The bottom of a frustrated band on an infinite decorated chain of three sites per cell

The operator cᵢ† puts a particle on site i. H is the sum of h over all shifts of the site numbers by multiples of 3. Enclose the lowest one-particle energy E₀ for
  (a) h = (c₁†c₂ − 2c₁†c₃ − 2c₁†c₅ − 2c₂†c₅ + h.c.) − c₁†c₁ − c₃†c₃
  (b) h = (−c₁†c₂ − c₁†c₃ − c₁†c₅ + c₂†c₅ + h.c.) + c₂†c₂
  (c) h = (c₁†c₂ + c₁†c₃ + 2c₁†c₅ + 2c₂†c₅ + h.c.) + 2c₁†c₁ + 2c₂†c₂
  (d) h = (−2c₁†c₂ − c₁†c₃ − 2c₁†c₅ + c₂†c₅ + h.c.) + 2c₁†c₁ + c₂†c₂

Bounds are rounded outwards (lower ones down, upper ones up). Percentages come from the rounded numbers as printed.

(a) For amplitudes that gain a phase z = exp(ik) per cell, H becomes
  [−1, 1 − 2z, −2]
  [1 − 2z⁻¹, −2z − 2z⁻¹, 0]
  [−2, 0, −1]
Making every hopping negative can only lower E₀, as replacing ψ by |ψ| shows. The least ratio Hψ/ψ of any positive ψ is then a lower bound (Barta). With all hoppings negative and z = 1, (5, 7, 2) goes to (−30, −43, −12), so E₀ ≥ −43/7 ≥ −6.15.

With the true signs, and x = cos k in [−1, 1], the leading minors of H + 4.5 are
  3.5
  −10x + 10.75 ≥ 0.75, least at x = 1
  −19x + 19.625 ≥ 0.625, least at x = 1
The last is never negative and the others are positive, so by Sylvester's criterion E₀ ≥ −4.5. But det(H + 4.4) = −16.64x + 16.264 is −0.376 at x = 1, so a level lies below −4.4.

Hence −4.5 ≤ E₀ ≤ −4.4, a gap of 2.7% of the upper bound's depth below the spectrum's mean (at −2/3). Numerically (uncertified) E₀ ≈ −4.4393, so the lower bound has 61% of the slack.

(b) Now H(z) is
  [0, −1 − z, −1]
  [−1 − z⁻¹, 1 + z + z⁻¹, 0]
  [−1, 0, 0]
With all hoppings negative and z = 1, (7, 8, 3) goes to (−19, −22, −7), so E₀ ≥ −11/4 = −2.75.

With the true signs, the leading minors of H + 1.6 are
  1.6
  1.2x + 2.16 ≥ 0.96, least at x = −1
  −0.08x + 0.856 ≥ 0.776, least at x = 1
So E₀ ≥ −1.6. But det(H + 1.5) = −0.5x + 0.125 is −0.375 at x = 1, so a level lies below −1.5.

Hence −1.6 ≤ E₀ ≤ −1.5, a gap of 5.5% of the upper bound's depth below the spectrum's mean (at 1/3). Numerically E₀ ≈ −1.5341, so the lower bound has 66% of the slack.

(c) Now H(z) is
  [2, 1 + 2z, 1]
  [1 + 2z⁻¹, 2 + 2z + 2z⁻¹, 0]
  [1, 0, 0]
With all hoppings negative and z = 1, (4, 7, 2) goes to (−15, −26, −4), so E₀ ≥ −15/4 = −3.75.

With the true signs, the leading minors of H + 2.3 are
  4.3
  13.2x + 13.49 ≥ 0.29, least at x = −1
  26.36x + 26.727 ≥ 0.367, least at x = −1
So E₀ ≥ −2.3. But det(H + 2.2) = 24.16x + 23.608 is −0.552 at x = −1, so a level lies below −2.2.

Hence −2.3 ≤ E₀ ≤ −2.2, a gap of 2.8% of the upper bound's depth below the spectrum's mean (at 4/3). Numerically E₀ ≈ −2.2618, so the upper bound has 62% of the slack.

(d) Now H(z) is
  [2, −2 − 2z, −1]
  [−2 − 2z⁻¹, 1 + z + z⁻¹, 0]
  [−1, 0, 0]
With all hoppings negative and z = 1, (3, 4, 1) goes to (−11, −16, −3), so E₀ ≥ −4.

With the true signs, the leading minors of H + 1.9 are
  3.9
  −0.2x + 3.31 ≥ 3.11, least at x = 1
  −2.38x + 3.389 ≥ 1.009, least at x = 1
So E₀ ≥ −1.9. But det(H + 1.8) = −2.72x + 1.952 is −0.768 at x = 1, so a level lies below −1.8.

Hence −1.9 ≤ E₀ ≤ −1.8, a gap of 3.6% of the upper bound's depth below the spectrum's mean (at 1). Numerically E₀ ≈ −1.8447, so the lower bound has 55% of the slack.